Diamagnetism and the Landau bound combined

(a) A particle in the plane has H = Π² + V, where Π = p − A and ħ = 2m = 1. The field curl A is B = 3r/4 + 1, and V = r²/2. Enclose its lowest energy E₀ over all angular momenta.
(b) As in (a), with B = 3r/2 + 1.
(c) As in (a), with B = 9r/2 + 1.

Bounds are rounded outwards (lower ones down, upper ones up). Gaps and percentages come from the rounded numbers as printed.

(a) As [Π₁, Π₂] = iB, Π² − B is a square. By the diamagnetic inequality also Π² ≥ div W − W² for any radial field W, with div W = W′ + W/r. Mixing them in shares θ and 1 − θ gives H ≥ U = V + θB + (1 − θ)(div W − W²).

θ = 1 has U = r²/2 + 3r/4 + 1, and so E₀ ≥ 1.

θ = 0 with W = 7r/10 has
  U = r²/2 + (7/5 − 49r²/100) = r²/100 + 7/5
  U − 7/5 = r²/100 ≥ 0
so E₀ ≥ 7/5 = 1.4.

θ = 2/3 with W = 6r/5 + 3/10 has
  U = r²/2 + (2/3)(3r/4 + 1) + (1/3)(−36r²/25 − 18r/25 + 231/100 + 3/(10r)) = r²/50 + 13r/50 + 431/300 + 1/(10r)
  r(U − 169/96) = r³/50 + 13r²/50 − 259r/800 + 1/10 = (r − 7/12)²(r/50 + 17/60) + 31/8640 ≥ 0
so E₀ ≥ 169/96 > 1.76.

Upper bound. Take A azimuthal, of size r²/4 + r/2. Radial states see the potential r⁴/16 + r³/4 + 3r²/4. The state ψ = e^(−a²r²/2) has ⟨rⁿ⁺²⟩/⟨rⁿ⟩ = (n + 2)/(2a²) and ⟨r⟩ = √π/(2a), and kinetic energy a². So ⟨H⟩ = a² + 1/(8a⁴) + 3√π/(16a³) + 3/(4a²), which has a minimum near a = 1.09, and a = 9/8 gives E₀ ≤ 81/64 + 512/6561 + 32√π/243 + 16/27 < 2.17.

So 1.76 ≤ E₀ ≤ 2.17, a gap of 24% of ⟨Π²⟩ (1.74). Numerically (uncertified) E₀ ≈ 2.161. On the same scale the lower bounds 1.00, 1.40 and 1.76 miss it by 67%, 44% and 23%, and the upper by 0.52%.

(b) θ = 1 has U = r²/2 + 3r/2 + 1, and so E₀ ≥ 1.

θ = 0 with W = 2r/3 has
  U = r²/2 + (4/3 − 4r²/9) = r²/18 + 4/3
  U − 4/3 = r²/18 ≥ 0
so E₀ ≥ 4/3 > 1.333.

θ = 2/3 with W = 6r/5 + 2/5 has
  U = r²/2 + (2/3)(3r/2 + 1) + (1/3)(−36r²/25 − 24r/25 + 56/25 + 2/(5r)) = r²/50 + 17r/25 + 106/75 + 2/(15r)
  r(U − 2) = r³/50 + 17r²/25 − 44r/75 + 2/15 = (242/375)(r − 5/11)² + r³/50 + 13r²/375 ≥ 0
so E₀ ≥ 2.

Upper bound. Take A azimuthal, of size r²/2 + r/2. Radial states see the potential r⁴/4 + r³/2 + 3r²/4. The state ψ = e^(−a²r²/2) has ⟨rⁿ⁺²⟩/⟨rⁿ⟩ = (n + 2)/(2a²) and ⟨r⟩ = √π/(2a), and kinetic energy a². So ⟨H⟩ = a² + 1/(2a⁴) + 3√π/(8a³) + 3/(4a²), which has a minimum near a = 1.22, and a = 5/4 gives E₀ ≤ 25/16 + 128/625 + 24√π/125 + 12/25 < 2.588.

So 2.000 ≤ E₀ ≤ 2.588, a gap of 26% of ⟨Π²⟩ (2.24). Numerically (uncertified) E₀ ≈ 2.5749. On the same scale the lower bounds 1.000, 1.333 and 2.000 miss it by 70%, 55% and 26%, and the upper by 0.58%.

(c) θ = 1 has U = r²/2 + 9r/2 + 1, and so E₀ ≥ 1.

θ = 0 with W = 2r/3 has
  U = r²/2 + (4/3 − 4r²/9) = r²/18 + 4/3
  U − 4/3 = r²/18 ≥ 0
so E₀ ≥ 4/3 > 1.333.

θ = 2/3 with W = r + 1 has
  U = r²/2 + (2/3)(9r/2 + 1) + (1/3)(−r² − 2r + 1 + 1/r) = r²/6 + 7r/3 + 1 + 1/(3r)
  r(U − 11/4) = r³/6 + 7r²/3 − 7r/4 + 1/3 = (147/64)(r − 8/21)² + r³/6 + 7r²/192 ≥ 0
so E₀ ≥ 11/4 = 2.75.

Upper bound. Take A azimuthal, of size 3r²/2 + r/2. Radial states see the potential 9r⁴/4 + 3r³/2 + 3r²/4. The state ψ = e^(−a²r²/2) has ⟨rⁿ⁺²⟩/⟨rⁿ⟩ = (n + 2)/(2a²) and ⟨r⟩ = √π/(2a), and kinetic energy a². So ⟨H⟩ = a² + 9/(2a⁴) + 9√π/(8a³) + 3/(4a²), which has a minimum near a = 1.58, and a = 5/3 gives E₀ ≤ 25/9 + 729/1250 + 243√π/1000 + 27/100 < 4.062.

So 2.750 ≤ E₀ ≤ 4.062, a gap of 35% of ⟨Π²⟩ (3.79). Numerically (uncertified) E₀ ≈ 3.9920. On the same scale the lower bounds 1.000, 1.333 and 2.750 miss it by 79%, 70% and 33%, and the upper by 1.8%.